The transverse-field Ising model on a closed ladder of 5 rungs with crossed diagonals, at Γ = 1

With Pauli matrices on 10 sites, H = C − Γ Σ Xᵢ and C = Σ J ZᵢZⱼ over 25 bonds:
J = 1 on the path 1–2–…–10, 1–5, 1–6, 1–7, 1–10, 2–6, 2–7, 2–8, 3–7, 3–8, 3–9, 4–8, 4–9, 4–10, 5–9, 5–10, 6–10
Bound the lowest energy E₀.

Bounds are rounded outwards (lower ones down, upper ones up), and the values g(b) are rounded down before they are summed. Errors come from the printed bounds.

C is least, −9, in 20 configurations, such as {1,3,4,6,8} down, which frustrates 1–6, 2–7, 3–4, 3–8, 4–8, 5–9, 5–10, 9–10. So −9 − 10×1 = −19 ≤ E₀ ≤ −10, the energy with every X = 1. Give each site half of its bonds' energy, of size at most ½Σ|J|. Xᵢ anticommutes with that, so E₀ ≥ −10×√(1² + 2.5²) ≥ −26.926. That ignores frustration. Sharing out only 0.15C, and bounding the rest by C's minimum, E₀ ≥ −0.85×9 − 10×√(1² + 0.375²) ≥ −18.331.

No off-diagonal element is positive, so E₀ ≥ min Hψ/ψ over configurations, for any ψ > 0 (Barta). Take ψ = r^(C/2) with r = 0.757. If flipping site i raises C by 2bᵢ, then Hψ/ψ = Σ g(bᵢ) with g(b) = −b/2 − 0.757ᵇ, which is at least −2.749 at b = 5, −1.934 at 3, −1.257 at 1, −0.822 at −1, −0.806 at −3, −1.523 at −5. The worst configuration at each value of C:
C | configurations | down spins of the worst | Hψ/ψ
−9 | 20 | {1,3,4,6,8} | 4g(3) + 6g(1) ≥ −15.278
−7 | 50 | {1,3,6,8} | 6g(3) + 4g(−1) ≥ −14.892
−5 | 112 | {1,2,3,4,6} | 2g(3) + 6g(1) + 2g(−1) ≥ −13.054
−3 | 240 | {1,2,4,6} | g(5) + 6g(1) + 2g(−1) + g(−3) ≥ −12.741
−1 | 220 | {1,3,6} | g(5) + 2g(3) + 2g(1) + 2g(−1) + 3g(−3) ≥ −13.193
1 | 80 | {1,2,3,6} | 2g(3) + 2g(1) + 4g(−1) + 2g(−3) ≥ −11.282
3 | 80 | {1,2,3} | 2g(3) + 2g(1) + 2g(−1) + 4g(−3) ≥ −11.25
5 | 80 | {1,3} | 2g(5) + 2g(−1) + 6g(−3) ≥ −11.978
7 | 60 | {1,2,6} | 4g(1) + 2g(−1) + 2g(−3) + 2g(−5) ≥ −11.33
9 | 60 | {1,6} | 2g(3) + 4g(−1) + 4g(−5) ≥ −13.248
15 | 20 | {1} | g(5) + 5g(−3) + 4g(−5) ≥ −12.871
25 | 2 | {} | 10g(−5) ≥ −15.23
So Barta's bound is E₀ ≥ −15.278.

The eigenvector certifies −13.66532 ≤ E₀ ≤ −13.66531. It has mean X ≈ 0.73, and weight ≈ 0.35 on the 20 minima of C. Optimized Barta and Rayleigh bounds, with sizes counted after symmetry, and errors from that upper end relative to the 3.66531 that it gains below −10:
  log ψ ∝ C (1 parameter): −15.275 (44%) and −13.384 (7.7%)
  a weight per bond (2 parameters): −14.348 (19%) and −13.629 (0.99%)
  + ZᵢZⱼ at distance 2 (3 parameters): −13.944 (7.6%) and −13.654 (0.31%)
  + any function of each bᵢ (6 parameters): −13.832 (4.5%) and −13.6590 (0.17%)
Minimizing ⟨H⟩ subject only to ⟨O†O⟩ ≥ 0 needs no enumeration. It gives −14.323 (18%; 10 moments) with O spanned by 1 and single Paulis, −14.323 (18%; 21 moments) with bond ZZ too and −13.859 (5.3%; 102 moments, 0.6 s) with all bond strings.

The two simple lower bounds at other fields, each retuned, with wC shared out among the sites and the rest bounded by C's minimum:
Γ | w | anticommutation ≥ | r | Barta ≥ | E₀ ≤
0.25 | 0.05 | −11.35 | 0.59 | −10.10 | −9.47
3 | 0.45 | −37.00 | 0.877 | −32.89 | −31.55
10 | 1 | −103.08 | 0.9547 | −101.11 | −100.56